A ladder of bounds on the lowest ¹A₁, ³B₂ and ³A₁ levels of He₃H⁵⁺ (T shape, R = 1.25 bohr)

Two electrons move in the continuum around fixed nuclei: He(1), He(2) and He(3) are each a distance R from H, with He(1) and He(2) opposite and He(3) at right angles to them, where R = 1.25. In atomic units Ĥ = h₁ + h₂ + 1/r₁₂, with h = −∇²/2 − 1/r_H − 2/r_He(1) − 2/r_He(2) − 2/r_He(3). Energies omit the nuclear repulsion, 3·2/1.25 + 2·4/1.768 + 4/2.5 ≈ 10.925. The point group is C2v, with H at (0, 0, −0.36), He(1) at (0, 1.25, −0.36), He(2) at (0, −1.25, −0.36) and He(3) at (0, 0, 0.89). In each of the sectors ¹A₁ (totally symmetric), ³B₂ (transforming like y) and ³A₁, the levels are E₀ ≤ E₁ ≤ …, with each multiplet counted once. Enclose E₀.

Bounds are rounded outwards (lower ones and ρ down, upper ones up). Percentage gaps come from the printed numbers.

The simplest bound unites the centres. With the hydrogen-like g_A = −∇²/2 − 7/r_A, h = (1/7)g_H + (2/7)g_He(1) + (2/7)g_He(2) + (2/7)g_He(3), so dropping the repulsion and filling each g's shells gives at least −49 for singlets (1s²) and −30.625 for triplets (1s 2s). The states of h below −1.95 are counted by the eigenvalues above 1 of its Birman–Schwinger kernel. Expanding that in 1540 Sturmians, with a bound on the rest, shows that eigenvalue number 13 is at most 0.962, so there are only 12: 6×a₁ + 3×b₂ + 2×b₁ + a₂. Gaussian orbitals |i⟩ approximate those, and 2×b₁ + 2×b₂ + 3×a₁ + a₂ more allow for correlation. Bounds on their residuals prove h ≥ Σ eᵢ|i⟩⟨i| − 1.95(1 − P), where P projects on all 20. These are the main ones used below, with their radius about the centre of charge, their mean inverse distance from each kind of centre (which shows where they sit) and their e:

orbital | √⟨r²⟩ | ⟨1/r_H⟩ | ⟨1/r_He(1)⟩ | ⟨1/r_He(3)⟩ | e
1a₁ | 1.04 | 1.19 | 0.84 | 1.32 | −5.537
1b₂ | 1.41 | 0.84 | 1.28 | 0.61 | −4.671
2a₁ | 1.31 | 0.85 | 0.90 | 1.49 | −4.463
3a₁ | 1.46 | 1.25 | 0.91 | 0.68 | −3.347
2b₂ | 1.8 | 0.61 | 0.63 | 0.76 | −2.622
4a₁ | 2.0 | 0.70 | 0.56 | 0.59 | −2.542
5a₁ | 2.1 | 0.56 | 0.53 | 0.75 | −2.322

¹A₁ has 9·10/2 (a₁⊗a₁) + 5·6/2 (b₂⊗b₂) + 4·5/2 (b₁⊗b₁) + 2·3/2 (a₂⊗a₂) = 73 configurations. ³B₂ has 9·5 (a₁⊗b₂) + 4·2 (b₁⊗a₂) = 53 configurations. ³A₁ has 9·8/2 (a₁⊗a₁) + 5·4/2 (b₂⊗b₂) + 4·3/2 (b₁⊗b₁) + 2·1/2 (a₂⊗a₂) = 53 configurations. Without repulsion a configuration has its bare energy, the sum of its e. A state with an electron outside P is only known to lie above −5.537 − 1.95 = −7.487, a ceiling on every bound from these orbitals. Bazley's projection restores part of the repulsion: by Cauchy–Schwarz, 1/r₁₂ is at least the operator that is (Q r₁₂ Q)⁻¹ on a set Q of configurations and 0 elsewhere, so that replacement lowers every level.

Alone in Q, a configuration is lifted by 1/⟨r₁₂⟩, which is less than its true ⟨1/r₁₂⟩, while the others stay at their bare energies. The lowest few are:

sector | configuration | bare | ⟨r₁₂⟩ | bare + 1/⟨r₁₂⟩ | ⟨1/r₁₂⟩
¹A₁ | (1a₁)² | −5.537 − 5.537 = −11.074 | 1.332 | −10.32 | 0.985
¹A₁ | 1a₁ 2a₁ | −5.537 − 4.463 = −10.000 | 1.268 | −9.21 | 1.13
¹A₁ | (1b₂)² | −4.671 − 4.671 = −9.342 | 1.719 | −8.76 | 0.910
¹A₁ | (2a₁)² | −4.463 − 4.463 = −8.926 | 1.647 | −8.32 | 0.887
³B₂ | 1a₁ 1b₂ | −5.537 − 4.671 = −10.208 | 1.928 | −9.69 | 0.584
³B₂ | 1b₂ 2a₁ | −4.671 − 4.463 = −9.134 | 2.086 | −8.65 | 0.538
³B₂ | 1a₁ 2b₂ | −5.537 − 2.622 = −8.159 | 1.921 | −7.64 | 0.611
³B₂ | 1b₂ 3a₁ | −4.671 − 3.347 = −8.018 | 2.060 | −7.53 | 0.611
³A₁ | 1a₁ 2a₁ | −5.537 − 4.463 = −10.000 | 1.752 | −9.43 | 0.640
³A₁ | 1a₁ 3a₁ | −5.537 − 3.347 = −8.884 | 1.734 | −8.31 | 0.661
³A₁ | 1a₁ 4a₁ | −5.537 − 2.542 = −8.079 | 2.161 | −7.62 | 0.543
³A₁ | 1a₁ 5a₁ | −5.537 − 2.322 = −7.859 | 2.162 | −7.40 | 0.541

With Q made of all configurations of the lowest orbitals (11 s in all), each sector's first two levels are bounded as follows:

orbitals | size of Q in ¹A₁ | E₀ ≥ | E₁ ≥ | size of Q in ³B₂ | E₀ ≥ | E₁ ≥ | size of Q in ³A₁ | E₀ ≥ | E₁ ≥
1 | 1 | −10.323 | −10.000 | 0 | −10.208 | −9.134 | 0 | −10.000 | −8.884
2 | 2 | −10.307 | −10.000 | 1 | −9.690 | −9.134 | 0 | −10.000 | −8.884
3 | 4 | −10.285 | −9.189 | 2 | −9.687 | −8.648 | 1 | −9.430 | −8.884
4 | 7 | −10.270 | −9.187 | 3 | −9.670 | −8.645 | 3 | −9.425 | −8.307
6 | 10 | −10.265 | −9.182 | 6 | −9.666 | −8.638 | 4 | −9.421 | −8.307
9 | 20 | −10.253 | −9.171 | 11 | −9.664 | −8.636 | 11 | −9.409 | −8.301
12 | 31 | −10.249 | −9.158 | 20 | −9.658 | −8.627 | 19 | −9.403 | −8.294
16 | 53 | −10.238 | −9.147 | 35 | −9.653 | −8.622 | 37 | −9.396 | −8.271
20 | 73 | −10.226 | −9.136 | 53 | −9.651 | −8.619 | 53 | −9.391 | −8.266

For a normalized ψ of K symmetrized correlated Gaussians, λ = ⟨Ĥ⟩ is an upper bound and r = (Ĥ − λ)ψ is the residual. If λ < ρ ≤ E₁, then (Ĥ − E₀)(Ĥ − ρ) ≥ 0, which gives Temple's E₀ ≥ λ − ‖r‖²/(ρ − λ). Even with half its kinetic energy, h is certified to stay above −7.9. So with T the electrons' kinetic energy and any s > 0, Ĥ + c ≥ (T + s)/2 for c = 15.8 + s/2. Dividing the product by Ĥ + c discounts the residual's short wavelengths, and gives the weighted bound E₀ ≥ λ − μ(ρ + c)/(ρ − λ) for a certified μ ≥ 2⟨r|(T + s)⁻¹|r⟩. Both norms are rounded up far enough to cover the rounding of λ.

¹A₁ has ρ = −9.136, s = 2 and c = 16.8:

K | λ | ‖r‖² | μ | Temple's bound | weighted bound | seconds
4 | −10.045 | 6.87 | 0.271 | −17.61 | −12.330 | 0.09
8 | −10.139 | 4.63 | 0.106 | −14.76 | −10.949 | 0.2
16 | −10.177 | 3.49 | 0.0318 | −13.53 | −10.412 | 0.4
32 | −10.1883 | 1.94 | 0.00799 | −12.04 | −10.2465 | 1.0
64 | −10.19095 | 0.883 | 0.00120 | −11.028 | −10.19967 | 3.3
128 | −10.191353 | 0.339 | 0.000128 | −10.513 | −10.192283 | 12
256 | −10.191394 | 0.150 | 1.63×10⁻⁵ | −10.334 | −10.191513 | 47

In the last row ρ − λ = 1.055394, so the weighted bound subtracts 1.63×10⁻⁵·7.664/1.055394 ≤ 0.000119.

³B₂ has ρ = −8.619, s = 2 and c = 16.8:

K | λ | ‖r‖² | μ | Temple's bound | weighted bound | seconds
4 | −9.519 | 7.02 | 0.220 | −17.32 | −11.519 | 0.1
8 | −9.605 | 5.34 | 0.0761 | −15.03 | −10.237 | 0.2
16 | −9.630 | 3.03 | 0.0211 | −12.63 | −9.801 | 0.5
32 | −9.6383 | 1.70 | 0.00387 | −11.31 | −9.6694 | 1.2
64 | −9.63970 | 0.662 | 0.000511 | −10.289 | −9.64380 | 3.2
128 | −9.639873 | 0.265 | 6.04×10⁻⁵ | −9.900 | −9.640358 | 11
256 | −9.6398921 | 0.113 | 7.74×10⁻⁶ | −9.751 | −9.6399542 | 49

In the last row ρ − λ = 1.0208921, so the weighted bound subtracts 7.74×10⁻⁶·8.181/1.0208921 ≤ 0.0000621.

³A₁ has ρ = −8.266, s = 2 and c = 16.8:

K | λ | ‖r‖² | μ | Temple's bound | weighted bound | seconds
4 | −9.262 | 7.54 | 0.203 | −16.84 | −11.002 | 0.07
8 | −9.337 | 6.13 | 0.0747 | −15.07 | −9.933 | 0.1
16 | −9.362 | 3.95 | 0.0234 | −12.97 | −9.545 | 0.3
32 | −9.3709 | 2.19 | 0.00546 | −11.36 | −9.4131 | 1
64 | −9.37287 | 0.759 | 0.000841 | −10.059 | −9.37936 | 3.0
128 | −9.373159 | 0.351 | 9.59×10⁻⁵ | −9.691 | −9.373899 | 11
256 | −9.373190 | 0.181 | 1.34×10⁻⁵ | −9.537 | −9.373294 | 49

In the last row ρ − λ = 1.107190, so the weighted bound subtracts 1.34×10⁻⁵·8.534/1.107190 ≤ 0.000104.

Here are the lower bounds together. In brackets is each one's gap to the best upper bound, relative to the ionization energy (the ion's ground energy, from a separate trial function, less this level's upper bound: −5.536 + 10.191 = 4.655 for ¹A₁, −5.536 + 9.639 = 4.103 for ³B₂, −5.536 + 9.373 = 3.837 for ³A₁).

method | ¹A₁ | ³B₂ | ³A₁
united centres | −49 (834%) | −30.625 (511%) | −30.625 (554%)
bare | −11.074 (19%) | −10.208 (14%) | −10.000 (16%)
Bazley, one configuration | −10.323 (2.8%) | −9.690 (1.2%) | −9.430 (1.5%)
Bazley, 20 orbitals | −10.226 (0.74%) | −9.651 (0.27%) | −9.391 (0.46%)
Temple | −10.334 (3.1%) | −9.751 (2.7%) | −9.537 (4.3%)
weighted | −10.191513 (0.0026%) | −9.6399542 (0.0015%) | −9.373294 (0.0027%)
E₀ ∈ | [−10.191513, −10.191394] | [−9.6399542, −9.6398921] | [−9.373294, −9.373190]

³B₂ − ¹A₁ is in [0.5514398, 0.5516209], and the first row whose bound on ³B₂ proves that order is "Bazley, one configuration". ³A₁ − ¹A₁ is in [0.818100, 0.818323], and the first row whose bound on ³A₁ proves that order is "bare". Adding at least 10.925 for the centres puts ¹A₁ above 0.733, at least 4.733 above separated ground-state He⁺ + He⁺ + He²⁺ + H⁺ (−2 − 2 = −4). Adding at least 10.925 for the centres puts ³B₂ above 1.285, at least 5.285 above separated ground-state He⁺ + He⁺ + He²⁺ + H⁺. The lowest triplet is ³B₂, as the same methods give ³A₁ ≥ −9.373294, ³B₁ ≥ −8.099 and at least −7.487 in every other sector. The last trial functions have these means, which are not bounds (Σ runs over the electrons, and equivalent centres are averaged):

state | kinetic energy | r₁₂ | 1/r₁₂ | Σ1/r_H | Σ1/r_He(1) | Σ1/r_He(3)
¹A₁ | 3.159 | 1.57 | 0.792 | 2.266 | 1.779 | 2.381
³B₂ | 4.074 | 2.03 | 0.550 | 1.955 | 2.152 | 1.849
³A₁ | 4.497 | 1.83 | 0.609 | 1.966 | 1.744 | 2.769